Sturmian bounds for H₇⁶⁺ as a piece of the square lattice

Nuclei 1–7, each of charge 1, are fixed in the xy plane at (0,0), (1,0), (1,1), (2,1), (3,1), (3,2) and (4,2), in units of 0.8. An electron in ℝ³, at distances r₁, …, r₇ from them, has H = −½Δ − 1/r₁ − … − 1/r₇ in atomic units. We enclose its ground energy E.

Bounds are rounded outwards (lower ones down, upper ones up), and the ratios Mv/v up for E's lower bound and down for its upper one. Gaps and percentages of −E come from the printed bounds.

The point group C₂h makes the sites within {1,7}, {2,6} and {3,5} equivalent. The table gives the distances Rᵢⱼ, the potential of the other charges Zⱼ, and ⟨H⟩ (rounded up) in each nucleus's own 1s orbital. Distances, overlaps and matrices are shown rounded, but used unrounded.
site | to 1 | to 2 | to 3 | to 4 | to 5 | to 6 | to 7 | Σ Zⱼ/Rᵢⱼ | 1s energy
1 | 0 | 0.8 | 1.13 | 1.79 | 2.53 | 2.88 | 3.58 | 3.71 | −3.50
2 | 0.8 | 0 | 0.8 | 1.13 | 1.79 | 2.26 | 2.88 | 4.73 | −4.06
3 | 1.13 | 0.8 | 0 | 0.8 | 1.6 | 1.79 | 2.53 | 4.96 | −4.23
4 | 1.79 | 1.13 | 0.8 | 0 | 0.8 | 1.13 | 1.79 | 5.39 | −4.49
Site 4 gives E ≤ −4.49, and merging all 7 units of charge gives E ≥ −24.5.

In the inner product of −½Δ + k²/2, k/rᵢ = Σₙ Pᵢₙ/n, where Pᵢₙ projects on the n² Sturmians of shell n about site i (hydrogen orbitals, all with exponent k). So H ≥ −k²/2 exactly when K = Σ ZᵢPᵢₙ/n is at most k (Birman–Schwinger). Past shell N, replacing 1/n by 1/(N+1) raises K and gives a lower bound on E, while replacing it by 0 gives an upper bound. As Σₙ Pᵢₙ = 1, either leaves a finite matrix.

For N = 1, K ≤ 3.5 + ½Σ ZᵢPᵢ₁, and that sum's nonzero eigenvalues are those of Mᵢⱼ = S(Rᵢⱼ)Zⱼ, with the overlap S(R) = (1+kR)e^(−kR). For a positive v, the top one lies between the least and greatest (Mv)ᵢ/vᵢ (Collatz–Wielandt). At k = 4.2, S(0.8) = 0.151, S(1.13) = 0.050, S(1.6) = 0.0093, S(1.79) = 0.0046, S(2.26) = 0.00078 and the rest are under 0.0005. Here are M, with its columns summed over equivalent sites, and a v:
M | 1,7 | 2,6 | 3,5 | 4 | v | Mv/v
1 | 1.000 | 0.152 | 0.050 | 0.005 | 3 | 1.294
2 | 0.152 | 1.001 | 0.156 | 0.050 | 4 | 1.372
3 | 0.050 | 0.156 | 1.009 | 0.151 | 5 | 1.316
4 | 0.009 | 0.099 | 0.303 | 1 | 5 | 1.388
So K ≤ 3.5 + 1.388/2 ≤ 4.2, and E ≥ −8.82.
For the upper bound, K ≥ Σ ZᵢPᵢ₁. At k = 2.25, S(0.8) = 0.463, S(1.13) = 0.278, S(1.6) = 0.126, S(1.79) = 0.090, S(2.26) = 0.037, S(2.53) = 0.023, S(2.88) = 0.011 and S(3.58) = 0.0029. Here are M, with its columns summed over equivalent sites, and a v:
M | 1,7 | 2,6 | 3,5 | 4 | v | Mv/v
1 | 1.003 | 0.474 | 0.301 | 0.090 | 3 | 2.603
2 | 0.474 | 1.037 | 0.553 | 0.278 | 5 | 2.374
3 | 0.301 | 0.553 | 1.126 | 0.463 | 6 | 2.276
4 | 0.180 | 0.556 | 0.926 | 1 | 7 | 2.267
So K reaches 2.267 ≥ 2.25, and E ≤ −2.53125.

More shells, with k tuned, give these bounds in interval arithmetic. Only functions invariant under C₂h are needed, as the ground state is positive.
N | functions | tail 7/(N+1) | lower | upper | gap/(−E) | time
1 | 4 | 7/2 | −8.72 | −2.63 | 111% | 20 ms
2 | 14 | 7/3 | −6.27 | −3.88 | 44% | 10 ms
3 | 36 | 7/4 | −5.73 | −4.71 | 19% | 20 ms
4 | 70 | 7/5 | −5.58 | −5.15 | 7.8% | 20 ms
6 | 196 | 1 | −5.509 | −5.431 | 1.4% | 50 ms
8 | 420 | 7/9 | −5.498 | −5.474 | 0.44% | 0.1 s
12 | 1274 | 7/13 | −5.4934 | −5.4875 | 0.11% | 1.4 s
14 | 1960 | 7/15 | −5.4927 | −5.4889 | 0.069% | 3.0 s
From N = 8 to 14 the gap falls like N^−3.3. The upper bound passes site 4's −4.49 by N = 3. An uncertified Ritz calculation in 301 Gaussians gives −5.4911.

A cut only misprices the weight beyond it. Here, uncertified, are the N = 14 trial state's weights ⟨Pᵢₙ⟩ in percent, the Gaussians' ⟨1/rᵢ⟩ = −∂E/∂Zᵢ, and the same derivative of the N = 2 lower bound.
site | n=1 | 2 | 3 | 4 | 5 | 6 | n>6 | ⟨1/rᵢ⟩ | at N=2
1 | 3.4 | 12.5 | 23.5 | 24.3 | 17.3 | 9.6 | 9.4 | 0.631 | 1.04
2 | 16.0 | 27.9 | 27.5 | 16.4 | 7.0 | 2.6 | 2.6 | 0.962 | 1.32
3 | 26.9 | 34.9 | 22.0 | 10.4 | 3.3 | 1.1 | 1.4 | 1.17 | 1.46
4 | 48.0 | 34.7 | 14.3 | 1.4 | 1.0 | 0.1 | 0.5 | 1.50 | 1.67
So ⟨−½Δ⟩ ≈ −5.491 + 2×0.631 + 2×0.962 + 2×1.17 + 1.50 ≈ 1.5. Cutting only some sites from 8 shells to 2 drops the lower bound from −5.498 to −5.869 for {1,7} (6.8% of −E), −5.656 for {2,6} (2.9%), −5.588 for {3,5} (1.6%) and −5.508 for {4} (0.18%).

Changing the charge of {4}, at N = 8:
charge | E
0.25 | [−4.502, −4.475]
0.5 | [−4.808, −4.783]
0.75 | [−5.138, −5.114]
1 | [−5.498, −5.474]
1.25 | [−5.892, −5.865]
1.5 | [−6.323, −6.290]
E is concave in it, with slope −⟨1/r₄⟩. So the chords from 1 to 0.75 and 1.25 prove 1.3 ≤ ⟨1/r₄⟩ ≤ 1.68.